Weighted Anderson clusters for a spin-½ Heisenberg strip with three sites, one square and two pentagons per cell

Each cell n ∈ ℤ has spins aₙ, bₙ and cₙ of length ½ (ħ = 1), and

H = Σₙ [aₙ·cₙ + 0.5 (aₙ·aₙ₊₁ + bₙ·cₙ₊₁) + aₙ·bₙ₊₁ + cₙ·aₙ₊₂].

Bound the ground-state energy per cell, e, by sharing each coupling among its copies in a finite cluster, equally and then optimally.

Gaps come from the printed, rounded bounds.

If the translates of K add up to H, then e is at least K's lowest level. All bounds are verified and rounded outwards. On the consecutive sites a₁, b₁, c₁, a₂, b₂, c₂, a₃ (written a₁…a₃), equal shares give

K = (1/2) (a₁·c₁ + a₂·c₂ + b₁·c₂) + (1/4) (a₁·a₂ + a₂·a₃) + a₁·b₂ + c₁·a₃.

The sectors of K begin at −2.053 for total spin ½ (14 multiplets), −1.334 for 3/2 (14), −0.395 for 5/2 (6) and 1 for 7/2 (1). So e ≥ −2.053.

The lowest multiplet has ⟨a₁·c₁⟩ = −0.12 and ⟨a₂·c₂⟩ = −0.48; ⟨a₁·a₂⟩ = −0.107 and ⟨a₂·a₃⟩ = −0.111. To first order, moving part of a positive coupling to a copy with a higher mean raises the level. Optimizing and rounding gives

K = 0.75 a₁·c₁ + 0.25 a₂·c₂ + 0.25 a₁·a₂ + 0.25 a₂·a₃ + a₁·b₂ + 0.5 b₁·c₂ + c₁·a₃.

The sectors of K begin at −2.0033 for total spin ½, −1.422 for 3/2, −0.579 for 5/2 and 1 for 7/2. So e ≥ −2.004.

Matrix-product states of bond dimension χ give e ≤ −0.907 (χ = 2), −1.078 (χ = 4), −1.176 (χ = 8), −1.199 (χ = 16), −1.234 (χ = 32) and −1.244 (χ = 48). For 10 of the 22 clusters tried, picked by their results, the table has the lower bound with equal shares, that level's total spin, and the bound with optimized shares. A gap is the distance to −1.244 as a fraction of |e| ≈ 1.244.

cluster | spins | states | equal shares | total spin | gap | optimized | gap | time
c₁…c₃ | 7 | 128 | −1.996 | ½ | 60% | −1.991 | 60% | 0.02 s
c₁…a₄ | 8 | 256 | −1.996 | 0 | 60% | −1.986 | 60% | 0.05 s
c₁…b₄ | 9 | 512 | −1.769 | ½ | 42% | −1.588 | 28% | 0.08 s
a₁…a₄ | 10 | 1024 | −1.660 | 1 | 33% | −1.631 | 31% | 0.1 s
b₁…b₄ | 10 | 1024 | −1.640 | 1 | 32% | −1.549 | 25% | 0.1 s
c₁…c₄ | 10 | 1024 | −1.587 | 0 | 28% | −1.468 | 18% | 0.1 s
a₁…b₄ | 11 | 2048 | −1.540 | ½ | 24% | −1.422 | 14% | 0.2 s
a₁…c₄ | 12 | 4096 | −1.492 | 1 | 20% | −1.407 | 13% | 0.3 s
c₁…c₅ | 13 | 8192 | −1.440 | ½ | 16% | −1.389 | 12% | 0.6 s
b₁…c₅ | 14 | 16384 | −1.465 | 0 | 18% | −1.386 | 11% | 2 s

So −1.386 ≤ e ≤ −1.244. The lower bound comes from the row b₁…c₅, by a separate certificate that is not printed. Optimized, a₁…b₄ already beats the −1.440 of 13 spins with equal shares. On a₁…b₄ optimizing gains 0.118. With the rest kept equal, reweighting aₙ·cₙ, aₙ·bₙ₊₁ and cₙ·aₙ₊₂ alone recovers 79% of the unrounded gain; aₙ·aₙ₊₁ and bₙ·cₙ₊₁ alone, 19% (separate gains need not add up).

On b₁…c₅, the rounded shares below, listed from left to right, prove e ≥ −1.387. This cluster's −1.386 in the table above uses the shares before rounding. At the optimum, some state of the lowest level gives all copies of a term one mean. The means are uncertified.

term | copies' means at equal shares | new shares | common mean at the optimum | trial state
aₙ·cₙ | −0.22, −0.17, −0.36, −0.54 | 0.2, 0.32, 0.34, 0.14 | −0.228 | −0.227
aₙ·aₙ₊₁ | −0.09, −0.17, −0.10 | 0.12, 0.25, 0.13 | −0.132 | −0.149
aₙ·bₙ₊₁ | −0.69, −0.46, −0.50 | 0.22, 0.45, 0.33 | −0.435 | −0.444
bₙ·cₙ₊₁ | −0.55, −0.51, 0.04, −0.0003 | 0.07, 0.08, 0.19, 0.16 | −0.405 | −0.232
cₙ·aₙ₊₂ | −0.48, −0.32, −0.43 | 0.33, 0.5, 0.17 | −0.455 | −0.383

Periodic rings have the uncertified energies per cell −1.1749 for 3 cells (above [−1.386, −1.244]), −1.1864 for 4 (above) and −1.2850 for 5 (inside).

With coupling J on aₙ·cₙ, aₙ·bₙ₊₁ and cₙ·aₙ₊₂, the cluster a₁…a₃ has these rounded best shares. The upper bounds use χ ≤ 16.

J | equal-share bound | shares of aₙ·cₙ | aₙ·aₙ₊₁ | e ≥ | e ≤
0.25 | −0.888 | 0, 0.25 | 0.25, 0.25 | −0.877 | −0.625
0.5 | −1.233 | 0.27, 0.23 | 0.26, 0.24 | −1.232 | −0.736
1.5 | −2.949 | 1.25, 0.25 | 0.25, 0.25 | −2.797 | −1.775
2 | −3.872 | 1.75, 0.25 | 0.25, 0.25 | −3.598 | −2.367